Weighted cluster bounds for the ionic t–V model on a two-dimensional net with triangles, hexagons and three sites per cell at n = 2/3

Spinless fermions move on an infinite two-dimensional lattice with sites A, B and C in each cell. Each cell's bonds, with the far end's cell offset in brackets, are of three types:
  α: A–B
  β: A–C, B–C
  γ: A–B(1,0), B–A(0,1)
Coordination numbers are 4 for A and B, and 2 for C.

  H = Σ_bonds [−t T_ij + V n_i n_j] + Σ_sites ε n_i,

with T_ij = c†_i c_j + h.c. and n_i = c†_i c_i. Here t = 1 and V = −0.5; ε = 0.5 on A and B; ε = −0.5 on C. There are n = 2/3 fermions per site, or 2 per cell, and e is the ground-state energy per site. How well do clusters of 2 to 14 sites bound e from below?

Bounds are rounded outwards (lower ones down, upper ones up), and levels are rounded down unless marked “about”; a tiny safety margin can shift even round values. Unless stated otherwise, gaps and percentages come from the printed numbers.

Single bonds. Sharing each site's terms equally among its bonds writes H − μ Σ n_i, with μ = 1.4, as a sum of two-site operators h.
  α, 1 per cell (1 = A, 2 = B): h = −T_12 − 0.5 n_1 n_2 − 0.225(n_1 + n_2). With N = 0 to 2 fermions the lowest levels are 0, −1.225 and −0.95.
  β, 2 per cell (1 = A, 2 = C): h = −T_12 − 0.5 n_1 n_2 − 0.225 n_1 − 0.95 n_2. The levels are 0, −1.6512 and −1.675.
  γ, 2 per cell (1 = A, 2 = B): the same h as α.
A cell has ⟨Σ n_i⟩ = 2, so e ≥ [−1.225 + 2 × (−1.675) + 2 × (−1.225) + 1.4 × 2]/3 ≥ −1.4084.

Upper bounds come from trial states. Uncorrelated sites, filled at random so as to minimize just the on-site terms, have energy −7/24. A Hartree–Fock state with about equal densities on equivalent sites gives e ≤ −0.8831. Separate strips holding 14/15 of the bonds, in matrix-product states of bond dimension 50, give e ≤ −0.8543. A gap is the distance from a lower bound to −0.8831, relative to the energy −7/24 + 0.8831 ≈ 0.5914 gained over the uncorrelated sites.

Anderson's clusters. Averaging a ground state over the lattice's symmetries keeps its energy and gives equivalent terms equal means. The equivalent sites are A ~ B. So if a cluster operator h has the same total coefficient, for each type of term, as one cell of H − μ Σ n_i, then 3e − 2μ = ⟨h⟩, which is at least the lowest level λ of h over all sectors of particle number. Each bound has its own best μ, and a cluster's means refer to a mixture of the lowest states of h with the right density. Several clusters (I, II, …) may share h, and then their λ add. In equal sharing, each of them counts once for every symmetric copy that it has per cell. The table gives the lower bound on e when each total is shared equally, and when the shares are optimized. Sites are named by position, so B10 is site B of cell (1,0).
row | sites | shape | bonds | largest sector | equal weights | optimized | gap | seconds
(a) | A00 B00 C00; A00 C00 B10 | triangle; path | 1α 2β; 1β 1γ | 3 | −1.2857 | −1.1667 | 48% | <0.1
(b) | A00 B00 C00 A01 | triangle, one dangling site | 1α 2β 1γ | 6 | −1.0895 | −1.0819 | 34% | <0.1
(c) | A00 A10 B10 C10 A11 | triangle, two dangling sites | 1α 2β 2γ | 10 | −0.9813 | −0.9593 | 13% | <0.1
(d) | A00 B00 C00 A01 B01 C01 | two triangles | 2α 4β 1γ | 20 | −1.0677 | −1.0478 | 28% | <0.1
(e) | A01 B10 A11 B11 C11 A12 | triangle, three dangling sites | 1α 2β 3γ | 20 | −0.9999 | −0.9582 | 13% | <0.1
(f) | A00 B00 C00 A01 A11 B11 C11 | two triangles | 2α 4β 2γ | 35 | −0.9930 | −0.9818 | 17% | <0.1
(g) | A01 B10 A11 B11 C11 A12 B21 | triangle, four dangling sites | 1α 2β 4γ | 35 | −0.9547 | −0.9535 | 12% | <0.1
(h) | A00 B00 C00 A01 B10 A11 B11 C11 | two triangles, 6-ring | 2α 4β 4γ | 70 | −0.9684 | −0.9683 | 14% | <0.1
(i) | A00 A10 B10 C10 A11 B11 C11 B21 | two triangles, two dangling sites | 2α 4β 3γ | 70 | −0.9669 | −0.9380 | 9.3% | 0.1
(j) | A00 B00 C00 A01 C01 B10 A11 B11 C11 | two triangles, 6-ring, one dangling site | 2α 5β 4γ | 126 | −0.9865 | −0.9662 | 14% | 0.1
(k) | A00 A01 A10 B10 C10 A11 B11 C11 B21 | two triangles, three dangling sites | 2α 4β 4γ | 126 | −0.9928 | −0.9379 | 9.3% | 0.4
(l) | A00 B00 C00 A01 B01 C01 B10 A11 B11 C11 | three triangles, 6-ring | 3α 6β 4γ | 252 | −0.9584 | −0.9344 | 8.7% | 0.4
(m) | A00 A01 A10 B10 C10 A11 B11 C11 A12 B21 | two triangles, four dangling sites | 2α 4β 5γ | 252 | −0.9686 | −0.9360 | 8.9% | 0.5
(n) | A00 B00 C00 A01 B01 C01 A10 B10 C10 A11 B11 C11 | four triangles, 6-ring | 4α 8β 4γ | 924 | −0.9594 | −0.9272 | 7.5% | 0.7
(o) | A01 B10 A11 B11 C11 A12 B21 A22 B22 C22 A23 B32 | two triangles, 6-ring, four dangling sites | 2α 4β 8γ | 924 | −0.9436 | −0.9341 | 8.6% | 0.6
(p) | A00 B00 C00 A01 B01 C01 A02 B10 A11 B11 C11 A12 B12 C12 | four triangles, two 6-rings | 4α 8β 7γ | 3432 | −0.9503 | −0.9271 | 7.4% | 4
(q) | A01 B10 A11 B11 C11 A12 B12 C12 B21 A22 B22 C22 A23 B32 | three triangles, 6-ring, four dangling sites | 3α 6β 8γ | 3432 | −0.9499 | −0.9179 | 5.9% | 4
With equal weights (d), (e), (f), (h), (i), (j), (k), (l), (m), (n), (p) and (q) each lose to some smaller cluster. Optimized, (i) with 8 sites beats every equal-weight row. At equal size, optimized (e) beats (d), (g) beats (f), (i) beats (h), (k) beats (j) and (q) beats (p) despite having fewer bonds.

Number the sites as listed, from 1. Row (a) has bonds α 12, β 13 23 in I and β 12, γ 13 in II. Its optimized weights, at μ = 0.34, round to
  h on I = −T_12 − 2(T_13 + T_23)/2 − 0.5 n_1 n_2 − 0.85(n_1 n_3 + n_2 n_3)/2 − 0.15(n_1 + n_2)/2 − 0.91 n_3.
  h on II = −2 T_13 − 0.15 n_1 n_2 − n_1 n_3 + 0.31 n_1 + 0.16 n_3 + 0.07 n_2.
With 0, 1, 2, … fermions the lowest levels are about 0.00, −2.409, −2.410, −2.410 on I; 0.00, −1.766, −1.770, −0.61 on II. The proved minima give e ≥ [−2.4101 − 1.7701 + 0.34 × 2]/3 ≥ −1.1668. Keeping more decimals of the minima gives −1.1667.

Row (c) has bonds α 23, β 24 34, γ 13 35. Its optimized weights, at μ = −0.02, round to
  h = −T_23 − 0.78 T_24 − 1.22 T_34 − 2(T_13 + T_35)/2 − 0.5 n_2 n_3 − 0.42 n_2 n_4 − 0.58 n_3 n_4 − (n_1 n_3 + n_3 n_5)/2 + 0.55(n_1 + n_5)/2 + 0.17 n_2 + 0.32 n_3 − 0.48 n_4.
The levels are about 0.00, −2.32, −2.835, −2.836, −2.841, −1.94. The proved minimum gives e ≥ [−2.8406 − 0.02 × 2]/3 = −0.9602. A separate certificate, not shown, has less rounded coefficients, and its own minimum over all particle numbers gives −0.9593.

Row (e) has bonds α 34, β 35 45, γ 14 23 46. Its optimized weights, at μ = −0.03, round to
  h = −T_34 − 0.77 T_35 − 1.23 T_45 − 1.93(T_14 + T_46)/2 − 0.07 T_23 − 0.5 n_3 n_4 − 0.39 n_3 n_5 − 0.61 n_4 n_5 − 0.85(n_1 n_4 + n_4 n_6)/2 − 0.15 n_2 n_3 + 0.5(n_1 + n_6)/2 + 0.08 n_2 + 0.22 n_3 + 0.26 n_4 − 0.47 n_5.
The levels are about 0.00, −2.32, −2.816, −2.815, −2.813, −2.816, −1.91. The proved minimum gives e ≥ [−2.8164 − 0.03 × 2]/3 = −0.9588. A separate certificate with less rounded coefficients gives −0.9582.

Row (i) has bonds α 23 56, β 24 34 57 67, γ 13 35 58. In its certificate, at μ = 0.09, h is the sum over rows of the coefficient times the average of the operators.
operators | equal share | mean at equal shares (uncertified) | optimized coefficient, rounded
T_ij on β bonds, total −2:
  T_24, T_67 | 1/2 | 0.32 | −0.75
  T_34, T_57 | 1/2 | 0.17 | −1.25
T_ij on γ bonds, total −2:
  T_13, T_58 | 2/3 | 0.77 | −0.97
  T_35 | 1/3 | 0.39 | −1.03
n_i n_j on β bonds, total −1:
  n_2 n_4, n_6 n_7 | 1/2 | 0.49 | −0.3
  n_3 n_4, n_5 n_7 | 1/2 | 0.52 | −0.7
n_i n_j on γ bonds, total −1:
  n_1 n_3, n_5 n_8 | 2/3 | 0.17 | −0.64
  n_3 n_5 | 1/3 | 0.35 | −0.36
n_i on A and B, total 0.82:
  n_1, n_8 | 1/3 | 0.51 | 0.23
  n_2, n_6 | 1/3 | 0.60 | 0.11
  n_3, n_5 | 1/3 | 0.61 | 0.48
The terms that leave no choice add −(T_23 + T_56)/2 − 0.5(n_2 n_3 + n_5 n_6)/2 − 0.59(n_4 + n_7)/2.
The levels are about 0.00, −1.55, −2.50, −2.84, −2.989, −2.994, −2.995, −2.93, −2.27. The proved minimum gives e ≥ [−2.9946 + 0.09 × 2]/3 = −0.9382. A separate certificate with less rounded coefficients gives −0.9380. Equal weights let ⟨T_13⟩ exceed ⟨T_35⟩ by 0.38, and the optimum brings both to about 0.59.

Reweighting (i) gains 0.0289, or 34% of its gap at equal weights. By the unrounded bounds of separate runs, reweighting only T_ij gives 99% of that gain, only n_i n_j gives 46% and only n_i gives 9%. Reweighting all but T_ij gives 76%, all but n_i n_j gives 99% and all but n_i gives 99%.

The gap 0.0549 of (i) splits among the terms of H by the difference of their uncertified means:
term | coefficient per site | mean in the bound | in the best trial state | part of the gap
T_ij on α bonds | −1/3 | 0.3626 | 0.3161 | 0.016
T_ij on β bonds | −2/3 | 0.2685 | 0.2766 | −0.005
T_ij on γ bonds | −2/3 | 0.5945 | 0.5228 | 0.048
n_i n_j on α bonds | −1/6 | 0.3141 | 0.3057 | 0.001
n_i n_j on β bonds | −1/3 | 0.4742 | 0.4696 | 0.002
n_i n_j on γ bonds | −1/3 | 0.2544 | 0.2623 | −0.003
n_i on A and B | 1/3 | 0.5802 | 0.5750 | −0.002
n_i on C | −1/6 | 0.8397 | 0.8500 | −0.002

Result: −0.9179 ≤ e ≤ −0.8831, a gap of 5.9%. The lower bound comes from row (q), by a separate certificate that is not shown.